Linear HHeH³⁺ along a magnetic field of 4.7e9 T

Nuclei of charges 1, 2 and 1 are fixed on the z axis at −0.1, 0 and 0.1, at distances r₁, r₂ and r₃ from the electron. In atomic units the nonrelativistic electron has H = ½(p + A)² − 10000 − 1/r₁ − 2/r₂ − 1/r₃, with A = 10000(−y, x, 0), so B = 20000, and the lowest Landau level is at 0. In the 3D continuum, enclose E, the lowest level with L_z = −2.

Bounds, including those on constants and percentages, are rounded outwards (lower ones down, upper ones up), as are the least and greatest depths. Gaps and percentages come from the printed numbers.

A share 0.0077 of p²/2 holds the united charge's level n = 3 at −(8/9)/0.0077, and lowers the Landau level by 30000(1 − √0.9923) ≈ 116, so E ≥ −232.

The Landau level n costs 20000n. Let Vₙ(z) be the attraction's element between levels 0 and n. A unit charge at the origin has V₀ = 100·[(3 − 4ζ² + 4ζ⁴)g + 6ζ − 4ζ³]/8, with ζ = 100·|z| and g = √π exp(ζ²) erfc ζ. That peaks at (3/8)√(10000π) ≤ 66.5, where (Vₙ/V₀)² = 1/12, 3/128 and 5/512 for n = 1, 2, 3, and falls as 1/|z| − 0.00015/|z|³. On n ≥ 1, a computed matrix norm gives 1/r ≤ 0.53n√B, so the attraction uses at most 4·0.53/√20000 ≤ 0.015 of those levels' cost. Completing the square on them puts E between the lowest levels of the 1D wells V₀ (of all the nuclei) and
  W = V₀ + Y/0.985,  Y = Σ Vₙχₙ over all n ≥ 1.
Freezing z gives χₙ = Vₙ/(20000n), and Schur's test allows the smoothed χₙ = (20000n + ½p_z²)⁻¹Vₙ. The table's Y is summed from unrounded Vₙ.
z | axial attraction | V₀ | V₁ | V₂ | frozen Y | smoothed Y
0 | ∞ | 153 | 38.5 | 20 | 0.090 | 0.073
0.05 | 66.7 | 63.4 | 1.70 | 0.11 | 1.5e-4 | 1.6e-4
0.1 | ∞ | 91.2 | 19.4 | 10 | 0.023 | 0.018
0.105 | 224 | 85.6 | 15.8 | 7.3 | 0.014 | 0.013
0.11 | 123 | 76.1 | 10.5 | 3.9 | 0.0060 | 0.0062
0.12 | 71.2 | 59.6 | 4.36 | 0.97 | 9.7e-4 | 0.0012
0.14 | 43.5 | 41.3 | 1.05 | 0.096 | 5.6e-5 | 6.4e-5
0.2 | 23.3 | 23.1 | 0.106 | 0.0017 | 5.6e-7 | 5.8e-7
0.5 | 8.17 | 8.16 | 0.00313 | 3.2e-6 | 4.9e-10 | 4.9e-10

The nodes of u″ = −q²u, q² = 2(depth + ε), count the levels below ε. Take ε = −70 with the frozen W's greatest depth in each step, and ε = −51.9 with V₀'s least. Start from u′(0) = 0, by symmetry, and carry q and u′/u unrounded.
z | greatest | q | final u′/u | least | q | final u′/u
0 to 0.008 | 153 | 12.9 | −1.33 | 133 | 12.7 | −1.30
0.008 to 0.015 | 134 | 11.3 | −2.25 | 110 | 10.8 | −2.14
0.015 to 0.024 | 111 | 9.06 | −3.05 | 89.2 | 8.64 | −2.86
0.024 to 0.035 | 89.4 | 6.23 | −3.60 | 73.6 | 6.59 | −3.45
0.035 to 0.05 | 73.8 | 2.76 | −3.93 | 63.3 | 4.77 | −4.00
0.05 to 0.08 | 68.6 | 1.67i | −4.36 | 61.2 | 4.31 | −5.19
0.08 to 0.1 | 91.3 | 6.53 | −5.72 | 68.5 | 5.76 | −6.54
0.1 to 0.11 | 91.2 | 6.51 | −6.51 | 76.1 | 6.96 | −7.51
0.11 to 0.13 | 76.2 | 3.52 | −7.78 | 48.6 | 2.57i | −8.69
0.13 to 0.17 | 48.7 | 6.53i | −8.78 | 29.2 | 6.74i | −10.5
Beyond 0.17 the depths 29.3 and 0 add a node if u′/u < −9.02 and −10.2. With 0 and 1 nodes in z > 0, −70 ≤ E ≤ −51.9.

With fine steps, and χ₁ to χ_N smoothed and used in the trial f(z)(|0⟩ + Σχₙ|n⟩):
N | lower | upper | gap/binding | seconds
0 | −60.971 | −60.958 | 0.021% | 0.8
1 | −60.9697 | −60.9652 | 0.0074% | 0.7
3 | −60.9697 | −60.9660 | 0.0061% | 0.7
10 | −60.9697 | −60.9661 | 0.0059% | 0.7
Relative gaps use the electron's binding energy at the best upper bound, 60.9661, or about 1660 eV. The adiabatic approximation, which keeps V₀ alone, has its level between −60.9618 and −60.9586. So the fine steps account for a gap of at most 0.0053%, and that approximation misses between 0.0070% and 0.019% of the binding. The binding energy is overstated 3.8 times by the shared kinetic energy.

The adiabatic state has ⟨V₀⟩ ≈ 75.2 and √⟨z²⟩ ≈ 0.0975 (uncertified), and rms distance from the axis √(6/20000) ≈ 0.0173.

At spacing R the nuclei repel with (9/2)/R:
R | E from | to | total from | to
0.025 | −79.112 | −79.107 | 100.888 | 100.893
0.05 | −72.694 | −72.689 | 17.306 | 17.311
0.075 | −66.396 | −66.391 | −6.396 | −6.391
0.1 | −60.970 | −60.966 | −15.970 | −15.966
0.15 | −52.719 | −52.715 | −22.719 | −22.715
0.2 | −47.074 | −47.070 | −24.574 | −24.570
0.4 | −37.310 | −37.306 | −26.060 | −26.056
These points don't bracket a minimum. A lone He⁺ with L_z = −2 has its lowest level between −31.347 and −31.344, below every total here.